Quantum Max Cut on a graph with 11 vertices and 14 edges

On 11 qubits, hᵢⱼ = (1 − SWAPᵢⱼ)/2 projects on a singlet. Bound the top eigenvalue λ of Σ hᵢⱼ over the 14 edges 1–2, 1–6, 2–3, 3–4, 3–6, 4–5, 5–6, 6–7, 7–8, 7–10, 8–9, 9–10, 9–11, 10–11.

Bounds are rounded outwards (lower ones down, upper ones up). Percentages come from the printed bounds, and the share of λ that the matching achieves is rounded down.

Any state's score bounds λ from below. A maximum cut, {1,3,5,7,9,11} | {2,4,6,8,10}, misses 9–11, and scores 13/2 as a product state. Singlets on the matching 2–3, 4–5, 6–7, 8–9, 10–11 leave 1/4 on the other edges, and score 5 + 9/4 = 7.25.

From above, a star of d edges has Σh ≤ (d+1)/2, so the positive parts of 2⟨h⟩ − 1 form a fractional matching. Its dual, yᵢ + yⱼ ≥ 1 with y = 1 on {2,4,6} and 1/2 on {7…11} (0 elsewhere), gives λ ≤ (14 + 5.5)/2 = 9.75.

Squares of Hermitian operators are nonnegative, and expand by h² = h and {hᵢⱼ, hᵢₖ} = (hᵢⱼ + hᵢₖ − hⱼₖ)/2. Images are under (1 5)(2 4).
  (3 − 2(h₁,₂ + h₂,₃))² = 9 − 6(h₁,₂ + h₂,₃) − 2h₁,₃, weight 21, 2 images
  (7 − 3(h₁,₆ + h₃,₆ + h₅,₆) − 2h₆,₇)² = 49 − 21(h₁,₆ + h₃,₆ + h₅,₆) − 15h₆,₇ − 4.5(h₁,₃ + h₁,₅ + h₃,₅) − 3(h₁,₇ + h₃,₇ + h₅,₇), weight 6
  (4 − h₆,₇ − 2h₇,₈ − 3h₇,₁₀)² = 16 − 4.5h₆,₇ − 8h₇,₈ − 10.5h₇,₁₀ − h₆,₈ − 1.5h₆,₁₀ − 3h₈,₁₀, weight 8
  (4 − 2h₇,₈ − 3h₈,₉)² = 16 − 9h₇,₈ − 12h₈,₉ − 3h₇,₉, weight 7
  (4 − 3h₈,₉ − h₉,₁₀ − 2h₉,₁₁)² = 16 − 10.5h₈,₉ − 4.5h₉,₁₀ − 8h₉,₁₁ − 1.5h₈,₁₀ − 3h₈,₁₁ − h₁₀,₁₁, weight 4
  (4 − 3h₇,₁₀ − h₉,₁₀ − 2h₁₀,₁₁)² = 16 − 10.5h₇,₁₀ − 4.5h₉,₁₀ − 8h₁₀,₁₁ − 1.5h₇,₉ − 3h₇,₁₁ − h₉,₁₁, weight 4
  (3 − 2(h₉,₁₀ + h₉,₁₁ + h₁₀,₁₁))² = 9 − 6(h₉,₁₀ + h₉,₁₁ + h₁₀,₁₁), weight 15
The weighted sum is ≥ 0, with constant 2×21×9 + 6×49 + 8×16 + 7×16 + 4×16 + 4×16 + 15×9 = 1175. Dropping non-edges, each coefficient of −h should reach 126:
  1–2, 4–5: 21×6 = 126
  1–6, 5–6: 6×21 = 126
  2–3, 3–4: 21×6 = 126
  3–6: 6×21 = 126
  6–7: 6×15 + 8×4.5 = 126
  7–8: 8×8 + 7×9 = 127
  7–10: 8×10.5 + 4×10.5 = 126
  8–9: 7×12 + 4×10.5 = 126
  9–10: 2×4×4.5 + 15×6 = 126
  9–11: 4×8 + 4×1 + 15×6 = 126
  10–11: 4×1 + 4×8 + 15×6 = 126
So λ ≤ 1175/126 < 9.3254.

Diagonalization certifies 8.80816 ≤ λ ≤ 8.80817. Measured from the lower end, the stars are 11% off and these squares 5.9%. At level k of a hierarchy, a semidefinite program finds the best sum of squares of degree-k polynomials in Paulis or swaps:
  Pauli level 1 (39 moments): λ ≤ 12.7783, 45% off
  swap level 1 (609 moments, 0.2 s): λ ≤ 8.8861, 0.88% off
  Pauli level 2 (609 moments, 0.4 s): λ ≤ 8.8367, 0.32% off
  swap level 1 plus products of two edges (1594 moments, 3 s): λ ≤ 8.80838, 0.0025% off

Uncertified ⟨h⟩ at swap level 1 (in brackets, the top eigenstate), for one edge of each symmetry class: 0.81 (0.81) on 1–2, 0.63 (0.63) on 1–6, 0.65 (0.65) on 2–3, 0.63 (0.65) on 3–6, 0.50 (0.44) on 6–7, 0.62 (0.62) on 7–8, 0.76 (0.76) on 7–10, 0.81 (0.80) on 8–9, 0.55 (0.63) on 9–10, 0.38 (0.34) on 9–11, 0.47 (0.40) on 10–11. The relaxation puts 17.558 on the 55 pairs within {1…11}, where a total spin ≥ 1/2 allows (11 − 1)(11 + 3)/8 = 17.5. That constraint alone gives 8.8839, closing 3% of the gap.

Total spin 11/2 scores 0. For each lower total spin S, the top eigenvalue, and its bound from swap level 1 with ⟨hS²⟩ = S(S+1)⟨h⟩ imposed:
  S = 9/2, irrep [10,1], dimension 11 − 1 = 10: 2.864; bound 2.866
  S = 7/2, irrep [9,2], dimension 55 − 11 = 44: 5.119; bound 5.266
  S = 5/2, irrep [8,3], dimension 165 − 55 = 110: 6.770; bound 7.050
  S = 3/2, irrep [7,4], dimension 330 − 165 = 165: 8.020; bound 8.274
  S = 1/2, irrep [6,5], dimension 462 − 330 = 132: 8.808; bound 8.883
Only S = 1/2 has a bound reaching λ.

By the printed squares alone, the matching achieves 7.25/9.3254 ≥ 77.7% of λ. With an integral matching the star formula would read (14 + 5)/2 = 9.5, and the squares prove that too.